Rydberg blockade on a 20-site patch of the kagome lattice, at detuning Δ = 2

20 atoms sit on a triangular grid of spacing 1 (dots are empty):
 .   .   1   2   .
   .   3   .   4
 5   6   7   8   9
  10   .  11   .
12  13  14  15  16
   .  17   .  18
 .   .  19  20   .
A radius of 1.3 blockades 30 pairs. No such pair may be doubly excited. In units of half the Rabi frequency, H = −Σ σˣᵢ − Δk on the allowed configurations, where k counts excited atoms and Δ = 2. Bound the lowest energy E₀.

Bounds, including those on Hψ/ψ, ⟨k⟩ and the cliques' levels, are rounded outwards (lower ones down, upper ones up). Widths come from the printed bounds.

Keeping the blockade only inside the cliques {1,3}, {2}, {4,9}, {5,6,10}, {7,8,11}, {12}, {13,14,17}, {15,16,18}, {19,20} enlarges the space, which can only lower the energy. Each clique is then a superatom whose drive grows as √size, with lowest level −(2 + √(4 + 4×3))/2 = −3, −(2 + √(4 + 4×2))/2 > −2.733 and −(2 + √(4 + 4×1))/2 > −2.415, so E₀ ≥ −4×3 − 3×2.733 − 2×2.415 = −25.029.

Off-diagonal elements are ≤ 0, so E₀ ≥ min Hψ/ψ for any ψ > 0 (Barta). The N(k) configurations with k excitations leave at most F(k) atoms free to be excited. Take ψ = 1.25ᵏ. Then Hψ/ψ (last column) is lowest for an excited set that leaves the most free:
k | N | such a set | its free atoms | F | −k/1.25 − 2k − 1.25F ≥
0 | 1 | {} | {1…20} | 20 | −25
1 | 20 | {1} | {4…20} | 17 | −24.05
2 | 160 | {2,9} | {3,5,6,7,10…20} | 15 | −24.35
3 | 660 | {1,5,12} | {4,7,8,9,11,14…20} | 12 | −23.4
4 | 1508 | {2,3,5,9} | {11…20} | 10 | −23.7
5 | 1908 | {2,3,5,9,12} | {11,14…20} | 8 | −24
6 | 1269 | {1,5,12,16,17,20} | {4,7,8,9,11} | 5 | −23.05
7 | 397 | {2,3,5,9,11,12,16} | {17,19,20} | 3 | −23.35
8 | 46 | {2,3,5,9,11,12,16,17} | {20} | 1 | −23.65
9 | 1 | {2,3,5,9,11,12,16,17,20} | {} | 0 | −25.2
So this ψ gives E₀ ≥ −25.20. From above, ψ = 1.8ᵏ weights the rows by N×3.24ᵏ, mostly k = 4 (3.8%), k = 5 (15.4%), k = 6 (33.2%), k = 7 (33.6%) and k = 8 (12.6%). The unrounded weights give ⟨k⟩ ≥ 6.369, so E₀ ≤ −(2 + 2/1.8)⟨k⟩ ≤ −19.81.

Now let ψ be any function of k. Barta gives E₀ ≥ −23.52 if every ratio r(k) = ψ(k+1)/ψ(k) has F(k)r(k) ≤ 23.52 − 2k − k/r(k−1). Rounding each down:
  r(0) = 23.52/20 → 1.176
  r(1) = (23.52 − 2 − 1/1.176)/17 → 1.215
  r(2) = (23.52 − 4 − 2/1.215)/15 → 1.191
  r(3) = (23.52 − 6 − 3/1.191)/12 → 1.25
  r(4) = (23.52 − 8 − 4/1.25)/10 → 1.232
  r(5) = (23.52 − 10 − 5/1.232)/8 → 1.182
  r(6) = (23.52 − 12 − 6/1.182)/5 → 1.288
  r(7) = (23.52 − 14 − 7/1.288)/3 → 1.361
  r(8) = (23.52 − 16 − 8/1.361)/1 → 1.641
and finally 23.52 − 18 − 9/1.641 ≈ 0.036 ≥ 0. This is a tridiagonal eigenproblem with squared off-diagonals (k+1)F(k) = 20, 34, 45, 48, 50, 48, 35, 24, 9. Rayleigh's upper bound replaces F(k) by its mean (k+1)N(k+1)/N(k), giving 20, 2²×160/20 ≈ 32.0, 3²×660/160 ≈ 37.1, 4²×1508/660 ≈ 36.6, 5²×1908/1508 ≈ 31.6, 6²×1269/1908 ≈ 23.9, 7²×397/1269 ≈ 15.3, 8²×46/397 ≈ 7.42, 9²×1/46 ≈ 1.76.

Or each excited atom brings its own factor:
atoms | neighbours | factor | true occupation ≈
1, 19 | 1: {2,3} | 0.99 | 0.01
2, 20 | 2: {1,4} | 1.67 | 0.83
5, 12 | 5: {6,10} | 1.93 | 0.84
9, 16 | 9: {4,8} | 1.59 | 0.83
3, 17 | 3: {1,6,7} | 1.67 | 0.82
4, 18 | 4: {2,8,9} | 0.99 | 0.004
6, 13 | 6: {3,5,7,10} | 0.43 | 0.004
7, 14 | 7: {3,6,8,11} | 0.9 | 0.01
8, 15 | 8: {4,7,9,11} | 0.52 | 0.01
10 | 10: {5,6,12,13} | 0.33 | 0.003
11 | 11: {7,8,14,15} | 1.64 | 0.81
Of the 5970 configurations, none is worse than the first of these three:
  none excited, all free: −4×0.99 − 4×1.67 − 2×1.93 − 2×0.43 − 2×0.9 − 2×0.52 − 2×1.59 − 0.33 − 1.64 ≥ −23.350
  {5,12} excited, {1,2,3,4,7,8,9,11,14…20} free: −4 − 2/1.93 − 4×0.99 − 4×1.67 − 2×0.9 − 2×0.52 − 2×1.59 − 1.64 ≥ −23.337
  {10} excited, {1,2,3,4,7,8,9,11,14…20} free: −2 − 1/0.33 − 4×0.99 − 4×1.67 − 2×0.9 − 2×0.52 − 2×1.59 − 1.64 ≥ −23.331
So E₀ ≥ −23.350, against −25.20 with one factor.

Barta's and Rayleigh's bounds, each optimized separately, with parameters counted after symmetry and widths relative to the 3.8318 that driving provably gains below −18:
  ψ(k), from the two tridiagonal eigenvalues (9 parameters): [−23.5153, −19.9937], 92%
  a factor per excited atom (11 parameters, 0.1 s): [−23.3084, −21.8236], 39%
  × a function of k (19 parameters, 0.2 s): [−22.6412, −21.8253], 21%
  × a factor per free atom (28 parameters, 0.7 s): [−21.9316, −21.8311], 2.6%
  × pair factors at distance 2 in the blockade graph (43 parameters, 3 s): [−21.9035, −21.8312], 1.9%
  eigenvector (all 5970 configurations): [−21.8319, −21.8318]

Eigenvectors also give E₀ ≥ −19.9942 at Δ = 1.75 and −23.7411 at 2.25. By concavity in Δ, the ground state's ⟨k⟩ lies between 4(21.8318 − 19.9942) = 7.3504 and 4(23.7411 − 21.8318) = 7.6372.